Temple's bound with a proved gap for a 15-site piece of the square lattice in the Hubbard model

The sites, with one orbital each, lie on a square grid:

             1   2
 3   4   5   6   7
 8   9  10  11  12  13
                14  15

The 20 nearest-neighbour bonds are 1–2, 3–4–5–6–7, 8–9–10–11–12–13, 14–15, 1–6, 2–7, 3–8, 4–9, 5–10, 6–11, 7–12, 12–14 and 13–15. The Hamiltonian is H = −t Σ hᵢⱼ + U Σ nᵢ↑nᵢ↓, where hᵢⱼ = Σσ (c†ᵢσ cⱼσ + h.c.) hops along a bond. Here t = 1 and U = 8, so energies are in units of t.

With four electrons and total spin 0, this finite lattice model has 4,200 multiplets, with energies E₀ ≤ E₁ ≤ …. We bound E₀ from both sides, using only products of the Hamiltonian with vectors.

Bounds are rounded outwards: lower ones (including Temple's ρ) down, and upper ones (the mean energies) up. Differences and percentages come from the printed numbers.

Temple's inequality says that a state with mean energy m and variance σ² gives E₀ ≥ m − σ²/(ρ − m), provided that m < ρ ≤ E₁. It follows from ⟨(H − E₀)(H − ρ)⟩ ≥ 0. A Ritz value for E₁ is an upper bound, so it can't serve as ρ. But the repulsion is positive, so no level Eⱼ falls as U grows, and at U = 0 all are known. The one-electron levels are ±2.9239, ±2.3337, ±1.8600, ±1.3068, ±0.7452, ±0.4724, ±0.2422 and 0. Listing their occupations from the lowest up, the free singlets begin:

level | occupations | energy
E₀ | 22 | −10.5152
E₁ | 211 | −10.0415
E₂ | 202 | −9.5678
E₃ | 2101 | −9.4883
E₄ | 121 | −9.4513
E₅ | 2011 | −9.0146

The free E₁ gives ρ = −10.042, but at U = 8 the best trial state has m = −9.495109, which is above it. So start from E₅ ≥ −9.015 and raise U in steps, with the start and the steps planned from the numerical low spectrum up to the final U. Eⱼ ≥ x means that at most j levels lie below x, so finding i of them in a window under x leaves at most j − i below the window, there and at all larger U. Residuals verify each value to 10⁻⁴ (0.05 s in all, without the planning).

U | known | eigenvalues found below that | conclusion
1.65 | E₅ ≥ −9.015 | −9.0180, −9.0914, −9.1693 | E₂ ≥ −9.170
6 | E₂ ≥ −9.170 | −9.1757 | E₁ ≥ −9.176

So ρ = −9.176 is valid at U = 8, whereas such a chain from E₃ or E₄ is estimated to end near −9.51 or −9.54. The trial states are Lanczos vectors grown from the free ground singlet, which has Σ⟨nᵢ↑nᵢ↓⟩ = 0.00276 + 0.00309 + 0.01103 + 0.04621 + 0.02690 + 0.03336 + 0.02770 + 0.01099 + 0.04559 + 0.02418 + 0.02019 + 0.05526 + 2×0.00611 + 0.00264 = 0.32212, and so m ≈ −10.5152 + 8×0.32212. The tridiagonal matrix begins with −7.94, 3.48, 10.07, 3.84, 3.71 on its diagonal and 4.09, 4.74, 9.53, 5.08 beside it. Lehmann's bound is Temple's for the vector of the same Krylov space that makes it highest. Widths are shares of the 1.56 that m gains in all.

Lanczos steps | m ≥ E₀ | σ² | ρ − m | Temple | width | Lehmann | width
0 | −7.938 | 16.7 | −1.238 | no bound | – | no bound | –
1 | −9.252 | 2.102 | 0.076 | −37.0 | 1779% | −36.0 | 1715%
2 | −9.368 | 0.585 | 0.192 | −12.5 | 201% | −11.77 | 154%
3 | −9.439 | 0.215 | 0.263 | −10.26 | 53% | −10.01 | 37%
4 | −9.460 | 0.118 | 0.284 | −9.88 | 27% | −9.69 | 15%
6 | −9.4843 | 0.0357 | 0.3083 | −9.61 | 8.1% | −9.537 | 3.4%
8 | −9.491 | 0.0123 | 0.315 | −9.531 | 2.6% | −9.508 | 1.1%
10 | −9.4935 | 0.00445 | 0.3175 | −9.508 | 0.93% | −9.4989 | 0.35%
12 | −9.49452 | 0.00162 | 0.31852 | −9.4997 | 0.33% | −9.4964 | 0.12%
15 | −9.49489 | 0.000469 | 0.31889 | −9.4964 | 0.097% | −9.49532 | 0.028%
20 | −9.495095 | 0.000073 | 0.319095 | −9.49533 | 0.015% | −9.495145 | 0.0032%
25 | −9.495109 | 0.0000020 | 0.319109 | −9.495116 | 0.00045% | −9.495113 | 0.00026%

Taking E₀ ≈ −9.495109, after six steps the upper bound is off by 0.0108 and Temple's by 0.11. The inequality allows the admixed states to sit at ρ, 0.319 above E₀, while their typical excitation energy σ²/(m − E₀) is 0.0357/0.0108 ≈ 3.3. The numerical E₁ ≈ −9.080 in place of ρ would narrow Temple's last bracket by a factor of 1.30. Temple's last bound is −9.495116, and Lehmann's best gives −9.495113 ≤ E₀ ≤ −9.495109. This singlet is nondegenerate, with the next at least 0.319109 higher.